Classical spins with Kitaev terms on the honeycomb lattice, with J₁, K₁ and J₂

The infinite honeycomb lattice consists of the integer points (x, y) with x − y not divisible by 3, with metric R² = x² + xy + y². Each site has a classical unit vector S in three dimensions, and each pair of class 1 has the energy J₁ S·S′ + K₁ S_γS′_γ and each pair of class 2 has the energy J₂ S·S′. For the separation (x, y) from S to S′, n is the shortest integer vector along (x + y, −x, −y), and γ is the axis on which n vanishes.

class | R² | example | pairs per site
1 | 1 | (1,0) to (0,1) | 3/2
2 | 3 | (2,0) to (0,1) | 3

Bound the ground-state energy per site, E₀, for (J₁, K₁, J₂) = (−3, 6, 1), (5, −5, 2), (5, 2, 1) and (3, 2, −1).

Decimal bounds are rounded outwards (lower ones down, upper ones up). Gaps come from the printed bounds.

The Luttinger–Tisza method relaxes |S| = 1 on every site to ⟨|S|²⟩ = 1 on average. The energy is then a quadratic form in Fourier modes, so E₀ ≥ min λ(k), where λ is the lowest eigenvalue of Λ = ½ Σ M e^(ik·r), summed over the separations r from one sublattice to another, with M the matrix of a bond S·MS′. Here k·r = ux + vy, and the sublattices are those of (0,1) and (1,0). The nonzero upper entries are
Λ(1x,1x) = Λ(1y,1y) = Λ(1z,1z) = Λ(2x,2x) = Λ(2y,2y) = Λ(2z,2z) = J₂(cos(2u−v) + cos(u+v) + cos(u−2v))
Λ(1x,2x) = (1/2)J₁(e^(i(u−v)) + e^(iv) + e^(−iu)) + (1/2)K₁ e^(i(u−v))
Λ(1y,2y) = (1/2)J₁(e^(i(u−v)) + e^(iv) + e^(−iu)) + (1/2)K₁ e^(iv)
Λ(1z,2z) = (1/2)J₁(e^(i(u−v)) + e^(iv) + e^(−iu)) + (1/2)K₁ e^(−iu)

Symmetric points of the zone, with some exact eigenvalues, are:
k₁ = (0°, 0°): (6J₂ − 3J₁ − K₁)/2 (×3), (3J₁ + K₁ + 6J₂)/2 (×3)
k₂ = (120°, 0°): (−K₁ − 3J₂)/2 (×3), (K₁ − 3J₂)/2 (×3)
k₃ = (120°, 60°): (−J₁ − K₁ − 2J₂)/2 (×2), (J₁ − K₁ − 2J₂)/2, (K₁ − J₁ − 2J₂)/2, (J₁ + K₁ − 2J₂)/2 (×2)

For (−3, 6, 1), the largest singular value of M is 3 in class 1 and 1 in class 2, so term by term E₀ ≥ −(3/2)·3 − 3·1 = −15/2.
In floating point, λ = 3/2, −9/2, −11/2 at the symmetric points. The least found is −11/2, at k₃. A grid of N steps along each reciprocal period misses at most B(2π/N)²/8, where B sums bounds on Λ's second derivatives in those phases. With B = 6, the grids N = 8, 64, 8192 (refined only where needed, in interval arithmetic) each have the least λ = −11/2, and so prove E₀ ≥ −5.97, −5.5073, −5.5001, in 0.1 s.
Collinear spins with periods (1,1), (3,−3), pointing along [1,0,0] at (1,0), (2,0); [−1,0,0] at (0,1), (0,2), have energies per site, coupling by coupling, of (−3/2, −3, −1) and E = −11/2. So −5.5001 ≤ E₀ ≤ −11/2. Relative to the size of the upper bound, the gaps were 36% (terms) and 0.0018% (Luttinger–Tisza, all from the grid and rounding).

For (5, −5, 2), the largest singular value of M is 5 in class 1 and 2 in class 2, so term by term E₀ ≥ −(3/2)·5 − 3·2 = −27/2.
Here λ = 1, −11/2, −7 at the symmetric points. The least found is −7, at k₃. With B = 97/9, the grids N = 8, 64, 8192 each have the least λ = −7, and so prove E₀ ≥ −7.84, −7.013, −7.0001, in 0.1 s.
Collinear spins with periods (1,1), (3,−3), pointing along [1,0,0] at (1,0), (0,1); [−1,0,0] at (2,0), (0,2), have energies (−5/2, −5/2, −2) and E = −7. So −7.0001 ≤ E₀ ≤ −7. The gaps were 93% (terms) and 0.0014% (Luttinger–Tisza, all from the grid and rounding).

For (5, 2, 1), the largest singular value of M is 7 in class 1 and 1 in class 2, so term by term E₀ ≥ −(3/2)·7 − 3·1 = −27/2.
Here λ = −11/2, −5/2, −9/2 at the symmetric points. The least found is −45/8, at k = (41.4°, 0°). With B = 74/9, the grids N = 8, 64, 8192 have the least λ = −5.6213, −5.62445, −45/8, and so prove E₀ ≥ −6.26, −5.6344, −5.6251, in 0.3 s. The eigenvector there is linearly polarized.
Coplanar spins at azimuth k·r + φ on the site at r (one φ for each sublattice), with k = (41.5°, 20.7°), φ = (0°, 176.4°), all at polar angle 90° (as whenever none is given), turning right-handedly about (0,0,1) and averaged over a common phase, have energies (−6.54236, −0.95554, 1.93123) and E ≤ −5.5666. So −5.6251 ≤ E₀ ≤ −5.5666. The gaps were 143% (terms) and 1.1% (Luttinger–Tisza).

For (3, 2, −1), the largest singular value of M is 5 in class 1 and 1 in class 2, so term by term E₀ ≥ −(3/2)·5 − 3·1 = −21/2.
Here λ = −17/2, 1/2, −3/2 at the symmetric points. The least found is −17/2, at k₁. With B = 62/9, the grids N = 8, 64, 8192 each have the least λ = −17/2, and so prove E₀ ≥ −9.04, −8.5083, −8.5001.
Collinear spins with periods (1,1), (−1,2), pointing along [0,0,1] at (1,0); [0,0,−1] at (0,1), have energies (−9/2, −1, −3) and E = −17/2. So −8.5001 ≤ E₀ ≤ −17/2. The gaps were 24% (terms) and 0.0012% (Luttinger–Tisza, all from the grid and rounding).